Quantum Max Cut on a graph with 7 vertices and 10 edges

On 7 qubits, hᵢⱼ = (1 − SWAPᵢⱼ)/2 projects on a singlet. Bound the top eigenvalue λ of Σ hᵢⱼ over the 10 edges 1–2, 2–3, 2–4, 2–5, 2–6, 4–5, 4–7, 5–6, 5–7, 6–7.

Bounds are rounded outwards (lower ones down, upper ones up). Percentages come from the printed bounds, and the share of λ that the matching achieves is rounded down.

Any state's score bounds λ from below. A maximum cut, {1,3,4,5,6} | {2,7}, misses 4–5, 5–6, and scores 8/2 as a product state. Singlets on the matching 1–2, 4–7, 5–6 leave 1/4 on the other edges, and score 3 + 7/4 = 4.75.

From above, a star of d edges has Σh ≤ (d+1)/2, so the positive parts of 2⟨h⟩ − 1 form a fractional matching. Its dual, yᵢ + yⱼ ≥ 1 with y = 1 on {2} and 1/2 on {4,5,6,7} (0 elsewhere), gives λ ≤ (10 + 3)/2 = 6.5.

Squares of Hermitian operators are nonnegative, and expand by h² = h and {hᵢⱼ, hᵢₖ} = (hᵢⱼ + hᵢₖ − hⱼₖ)/2. Images are under the 4 symmetries generated by (4 6) and (1 3).
  (6 − 3(h₁₂ + h₂₃) − (h₂₄ + h₂₅ + h₂₆))² = 36 − 18(h₁₂ + h₂₃) − 7(h₂₄ + h₂₅ + h₂₆) − 4.5h₁₃ − 1.5(h₁₄ + h₁₅ + h₁₆ + h₃₄ + h₃₅ + h₃₆) − 0.5(h₄₅ + h₄₆ + h₅₆), weight 2
  (9 − 4(h₁₂ + h₂₃) − 2(h₂₄ + h₂₆) − 3h₂₅)² = 81 − 34(h₁₂ + h₂₃) − 19(h₂₄ + h₂₆) − 27h₂₅ − 8h₁₃ − 4(h₁₄ + h₁₆ + h₃₄ + h₃₆) − 6(h₁₅ + h₃₅) − 3(h₄₅ + h₅₆) − 2h₄₆, weight 5
  (5 − 2h₂₄ − 3(h₄₅ + h₄₇))² = 25 − 10h₂₄ − 13.5(h₄₅ + h₄₇) − 3(h₂₅ + h₂₇) − 4.5h₅₇, weight 10, 2 images
  (3 − 2(h₄₇ + h₆₇) − h₅₇)² = 9 − 5(h₄₇ + h₆₇) − 3h₅₇ − (h₄₅ + h₅₆) − 2h₄₆, weight 4
  (3 − 2(h₄₅ + h₄₇ + h₅₇))² = 9 − 6(h₄₅ + h₄₇ + h₅₇), weight 9, 2 images
The weighted sum is ≥ 0, with constant 2×36 + 5×81 + 2×10×25 + 4×9 + 2×9×9 = 1175. Dropping non-edges, each coefficient of −h should reach 209:
  1–2, 2–3: 2×18 + 5×34 = 206, short by 3 each
  2–4, 2–6: 2×7 + 5×19 + 10×10 = 209
  2–5: 2×7 + 5×27 + 2×10×3 = 209
  4–5, 5–6: 2×0.5 + 5×3 + 10×13.5 + 4×1 + 9×6 = 209
  4–7, 6–7: 10×13.5 + 4×5 + 9×6 = 209
  5–7: 2×10×4.5 + 4×3 + 2×9×6 = 210
Since h ≤ 1, λ ≤ (1175 + 6)/209 < 5.6508.

Diagonalization certifies 5.35463 ≤ λ ≤ 5.35464. Measured from the lower end, the stars are 21% off and these squares 5.5%. At level k of a hierarchy, a semidefinite program finds the best sum of squares of degree-k polynomials in Paulis or swaps:
  Pauli level 1 (12 moments): λ ≤ 7.3751, 38% off
  swap level 1 (53 moments): λ ≤ 5.3663, 0.22% off
  Pauli level 2 (53 moments): λ ≤ 5.3578, 0.059% off
  swap level 2 (89 moments, 0.4 s): λ ≤ 5.35464, <0.001% off

Uncertified ⟨h⟩ at swap level 1 (in brackets, the top eigenstate), for one edge of each symmetry class: 0.71 (0.72) on 1–2, 0.41 (0.40) on 2–4, 0.19 (0.18) on 2–5, 0.73 (0.75) on 4–5, 0.72 (0.71) on 4–7, 0.02 (0.02) on 5–7. The relaxation puts 4.021 on the 10 pairs within {2,4,5,6,7}, where a total spin ≥ 1/2 allows (5 − 1)(5 + 3)/8 = 4. That constraint alone gives 5.3643, closing 17% of the gap.

Total spin 7/2 scores 0. For each lower total spin S, the top eigenvalue, and its bound from swap level 1 with ⟨hS²⟩ = S(S+1)⟨h⟩ imposed:
  S = 5/2, irrep [6,1], dimension 7 − 1 = 6: x/2 ≈ 3.137, where x³ − 11x² + 33x − 21 = 0; bound 3.137
  S = 3/2, irrep [5,2], dimension 21 − 7 = 14: x/2 ≈ 4.957, where x³ − 16x² + 68x − 76 = 0; bound 4.959
  S = 1/2, irrep [4,3], dimension 35 − 21 = 14: x/2 ≈ 5.355, where x³ − 25x² + 203x − 535 = 0; bound 5.361
Only S = 1/2 has a bound reaching λ.

By the printed squares alone, the matching achieves 4.75/5.6508 ≥ 84.0% of λ.